Weighted Anderson clusters for the spin-(½, 1, ½) Heisenberg three-leg triangular strip

Each cell n ∈ ℤ has spins aₙ, bₙ and cₙ of lengths ½, 1 and ½ (ħ = 1), and

H = Σₙ [aₙ·aₙ₊₁ + bₙ·bₙ₊₁ + cₙ·cₙ₊₁ + aₙ·bₙ + bₙ·cₙ + bₙ·aₙ₊₁ + cₙ·bₙ₊₁].

Bound the ground-state energy per cell, e, by sharing each coupling among its copies in a finite cluster, equally and then optimally.

Gaps come from the printed, rounded bounds.

If the translates of K add up to H, then e is at least K's lowest level. All bounds are verified and rounded outwards. On the consecutive sites a₁, b₁, c₁, a₂, b₂, c₂ (written a₁…c₂), equal shares give

K = a₁·a₂ + b₁·b₂ + c₁·c₂ + (1/2) (a₁·b₁ + a₂·b₂ + b₁·c₁ + b₂·c₂) + b₁·a₂ + c₁·b₂.

The sectors of K begin at −3.5 for total spin 0 (6 multiplets), −3.160 for 1 (13), −1.764 for 2 (11), 0.369 for 3 (5) and 3.5 for 4 (1). So e ≥ −3.5.

On b₁…b₃, equal shares give

K = a₂·a₃ + (1/2) (b₁·b₂ + b₂·b₃ + a₂·b₂ + a₃·b₃ + b₁·c₁ + b₂·c₂ + b₁·a₂ + b₂·a₃ + c₁·b₂ + c₂·b₃) + c₁·c₂.

The lowest sectors of K begin at −3.2322 for total spin 0 (13 multiplets), −3.213 for 1 (30), −2.213 for 2 (29) and −1 for 3 (17). So e ≥ −3.233.

The lowest multiplet has ⟨a₂·b₂⟩ = 0.002 and ⟨a₃·b₃⟩ = −0.61; ⟨b₁·c₁⟩ = −0.61 and ⟨b₂·c₂⟩ = 0.002; ⟨b₁·a₂⟩ = −0.61 and ⟨b₂·a₃⟩ = 0.002; ⟨c₁·b₂⟩ = 0.002 and ⟨c₂·b₃⟩ = −0.61. To first order, moving part of a positive coupling to a copy with a higher mean raises the level. Optimizing and rounding gives

K = a₂·a₃ + 0.5 b₁·b₂ + 0.5 b₂·b₃ + c₁·c₂ + 0.9 a₂·b₂ + 0.1 a₃·b₃ + 0.1 b₁·c₁ + 0.9 b₂·c₂ + 0.1 b₁·a₂ + 0.9 b₂·a₃ + 0.9 c₁·b₂ + 0.1 c₂·b₃.

The lowest sectors of K begin at −2.570 for total spin 0, −3.0243 for 1, −3.009 for 2 and −2.860 for 3. So e ≥ −3.025. This cluster's −3.023 in the table below uses the shares before rounding.

Matrix-product states of bond dimension χ give e ≤ −2.170 (χ = 2), −2.329 (χ = 4), −2.457 (χ = 8), −2.547 (χ = 16), −2.582 (χ = 32) and −2.589 (χ = 48). For 9 of the 17 clusters tried, picked by their results, the table has the lower bound with equal shares, that level's total spin, and the bound with optimized shares. A gap is the distance to −2.589 as a fraction of |e| ≈ 2.589.

cluster | spins | states | equal shares | total spin | gap | optimized | gap | time
a₁…c₂ | 6 | 144 | −3.5 | 0 | 35% | −3.5 | 35% | 0.03 s
b₁…b₃ | 7 | 432 | −3.233 | 0 | 25% | −3.023 | 17% | 0.07 s
c₁…a₄ | 8 | 576 | −3.395 | 0 | 31% | −3.059 | 18% | 0.09 s
a₁…b₃ | 8 | 864 | −3.140 | ½ | 21% | −2.900 | 12% | 0.2 s
b₁…c₃ | 8 | 864 | −3.140 | ½ | 21% | −2.900 | 12% | 0.2 s
b₁…a₄ | 9 | 1728 | −3.031 | 0 | 17% | −2.812 | 8.6% | 0.4 s
a₁…a₄ | 10 | 3456 | −3.062 | ½ | 18% | −2.800 | 8.1% | 0.9 s
a₁…b₄ | 11 | 10368 | −2.939 | ½ | 14% | −2.761 | 6.6% | 2 s
b₁…c₄ | 11 | 10368 | −2.939 | ½ | 14% | −2.761 | 6.6% | 2 s

So −2.761 ≤ e ≤ −2.589. The lower bound comes from the row b₁…c₄, whose shares are listed below. Optimized, a₁…b₃ already beats the −2.939 of eleven spins with equal shares.

On b₁…c₄, the rounded shares below, listed from left to right, prove e ≥ −2.761. At the optimum, some state of the lowest level gives all copies of a term one mean. The means are uncertified.

term | copies' means at equal shares | new shares | common mean at the optimum | trial state
aₙ·aₙ₊₁ | −0.39, −0.49 | 0.49, 0.51 | −0.397 | −0.287
bₙ·bₙ₊₁ | −1.18, −1.13, −1.20 | 0.26, 0.51, 0.23 | −1.215 | −0.956
cₙ·cₙ₊₁ | −0.40, −0.37, −0.11 | 0.26, 0.48, 0.26 | −0.379 | −0.287
aₙ·bₙ | 0.01, −0.16, −0.45 | 0.33, 0.55, 0.12 | −0.150 | −0.264
bₙ·cₙ | −0.23, 0.03, 0.05, −0.45 | 0.1, 0.44, 0.39, 0.07 | −0.158 | −0.264
bₙ·aₙ₊₁ | −0.63, −0.18, 0.03 | 0.07, 0.6, 0.33 | −0.242 | −0.265
cₙ·bₙ₊₁ | −0.35, −0.42, −0.54 | 0.3, 0.44, 0.26 | −0.219 | −0.265

Periodic rings have the uncertified energies per cell −2.6857 for 3 cells (inside [−2.761, −2.589]) and −2.6004 for 4 (inside).

With coupling J on cₙ·bₙ₊₁, the cluster b₁…b₃ has these rounded best shares. The upper bounds use χ ≤ 16.

J | equal-share bound | shares of bₙ·bₙ₊₁ | aₙ·bₙ | bₙ·cₙ | bₙ·aₙ₊₁ | cₙ·bₙ₊₁ | e ≥ | e ≤
0.25 | −3.331 | 0.5, 0.5 | 0.9, 0.1 | 0.25, 0.75 | 0.1, 0.9 | 0.9, −0.65 | −3.207 | −2.739
0.5 | −3.256 | 0.5, 0.5 | 0.9, 0.1 | 0.2, 0.8 | 0.1, 0.9 | 0.9, −0.4 | −3.123 | −2.649
1.5 | −3.454 | 0.5, 0.5 | 0.9, 0.1 | 0.1, 0.9 | 0.1, 0.9 | 1.2, 0.3 | −3.244 | −2.908
2 | −3.804 | 0.4, 0.6 | 1, 0 | 0.1, 0.9 | 0.1, 0.9 | 1.7, 0.3 | −3.640 | −3.355